Rydberg blockade on a 13-site patch of the kagome lattice, at detuning Δ = 2

13 atoms sit on a triangular grid of spacing 1 (dots are empty):
 1   .   .   .
   2   3   .
 .   4   .   5
   6   7   8
 9   .  10   .
   .  11  12
 .   .   .  13
A radius of 1.3 blockades 16 pairs: 1–2, 2–3, 2–4, 3–4, 4–6, 4–7, 5–8, 6–7, 6–9, 7–8, 7–10, 8–10, 10–11, 10–12, 11–12, 12–13. No such pair may be doubly excited. In units of half the Rabi frequency, H = −Σ σˣᵢ − Δk on the allowed configurations, where k counts excited atoms and Δ = 2. Bound the lowest energy E₀.

Bounds, including those on Hψ/ψ, ⟨k⟩ and the cliques' levels, are rounded outwards (lower ones down, upper ones up). Widths come from the printed bounds.

Keeping the blockade only inside the cliques {1}, {2,3,4}, {5,8}, {6,9}, {7}, {10,11,12}, {13} enlarges the space, which can only lower the energy. Each clique is then a superatom whose drive grows as √size, with lowest level −(2 + √(4 + 4×3))/2 = −3, −(2 + √(4 + 4×2))/2 > −2.733 and −(2 + √(4 + 4×1))/2 > −2.415, so E₀ ≥ −2×3 − 2×2.733 − 3×2.415 = −18.711.

Off-diagonal elements are ≤ 0, so E₀ ≥ min Hψ/ψ for any ψ > 0 (Barta). The N(k) configurations with k excitations leave at most F(k) atoms free to be excited. Take ψ = 1.45ᵏ. Then Hψ/ψ (last column) is lowest for an excited set that leaves the most free:
k | N | such a set | its free atoms | F | −k/1.45 − 2k − 1.45F ≥
0 | 1 | {} | {1…13} | 13 | −18.85
1 | 13 | {1} | {3…13} | 11 | −18.64
2 | 62 | {1,3} | {5…13} | 9 | −18.43
3 | 138 | {1,3,5} | {6,7,9…13} | 7 | −18.22
4 | 151 | {1,3,5,9} | {7,10,11,12,13} | 5 | −18.01
5 | 78 | {1,3,5,7,9} | {11,12,13} | 3 | −17.8
6 | 17 | {1,3,5,7,9,11} | {13} | 1 | −17.59
7 | 1 | {1,3,5,7,9,11,13} | {} | 0 | −18.83
So this ψ gives E₀ ≥ −18.85. From above, ψ = 2.9ᵏ weights the rows by N×8.41ᵏ, mostly k = 4 (5.8%), k = 5 (25.0%), k = 6 (45.9%) and k = 7 (22.7%). The unrounded weights give ⟨k⟩ ≥ 5.841, so E₀ ≤ −(2 + 2/2.9)⟨k⟩ ≤ −15.71.

Now let ψ be any function of k. Barta gives E₀ ≥ −17.92 if every ratio r(k) = ψ(k+1)/ψ(k) has F(k)r(k) ≤ 17.92 − 2k − k/r(k−1). Rounding each down:
  r(0) = 17.92/13 → 1.378
  r(1) = (17.92 − 2 − 1/1.378)/11 → 1.381
  r(2) = (17.92 − 4 − 2/1.381)/9 → 1.385
  r(3) = (17.92 − 6 − 3/1.385)/7 → 1.393
  r(4) = (17.92 − 8 − 4/1.393)/5 → 1.409
  r(5) = (17.92 − 10 − 5/1.409)/3 → 1.457
  r(6) = (17.92 − 12 − 6/1.457)/1 → 1.801
and finally 17.92 − 14 − 7/1.801 ≈ 0.033 ≥ 0. This is a tridiagonal eigenproblem with squared off-diagonals (k+1)F(k) = 13, 22, 27, 28, 25, 18, 7. Rayleigh's upper bound replaces F(k) by its mean (k+1)N(k+1)/N(k), giving 13, 2²×62/13 ≈ 19.1, 3²×138/62 ≈ 20.0, 4²×151/138 ≈ 17.5, 5²×78/151 ≈ 12.9, 6²×17/78 ≈ 7.85, 7²×1/17 ≈ 2.88.

Or each excited atom brings its own factor:
atoms | neighbours | factor | true occupation ≈
1, 13 | 1: {2} | 2.13 | 0.85
5, 9 | 5: {8} | 2.06 | 0.84
3, 11 | 3: {2,4} | 2.03 | 0.84
2, 12 | 2: {1,3,4} | 0.34 | 0.003
6, 8 | 6: {4,7,9} | 0.58 | 0.005
4, 10 | 4: {2,3,6,7} | 0.57 | 0.005
7 | 7: {4,6,8,10} | 1.98 | 0.82
Of the 461 configurations, none is worse than the first of these three:
  {1,4,5,9,10,13} excited, none free: −12 − 2/2.13 − 2/0.57 − 2/2.06 ≥ −17.419
  {1,3,5,7,9,11,13} excited, none free: −14 − 2/2.13 − 2/2.03 − 2/2.06 − 1/1.98 ≥ −17.401
  none excited, all free: −2×2.13 − 2×0.34 − 2×2.03 − 2×0.57 − 2×2.06 − 2×0.58 − 1.98 ≥ −17.400
So E₀ ≥ −17.419, against −18.85 with one factor.

Barta's and Rayleigh's bounds, each optimized separately, with parameters counted after symmetry and widths relative to the 2.9536 that driving provably gains below −14:
  ψ(k), from the two tridiagonal eigenvalues (7 parameters): [−17.9139, −15.8188], 71%
  a factor per excited atom (7 parameters): [−17.3987, −16.9502], 15%
  × a function of k (13 parameters): [−17.1288, −16.9510], 6.0%
  × a factor per free atom (17 parameters, 0.1 s): [−16.9714, −16.9534], 0.61%
  × pair factors at distance 2 in the blockade graph (24 parameters, 0.2 s): [−16.9653, −16.9535], 0.40%
  eigenvector (all 461 configurations): [−16.9537, −16.9536]

Eigenvectors also give E₀ ≥ −15.508 at Δ = 1.75 and −18.4481 at 2.25. By concavity in Δ, the ground state's ⟨k⟩ lies between 4(16.9536 − 15.508) = 5.7824 and 4(18.4481 − 16.9536) = 5.978.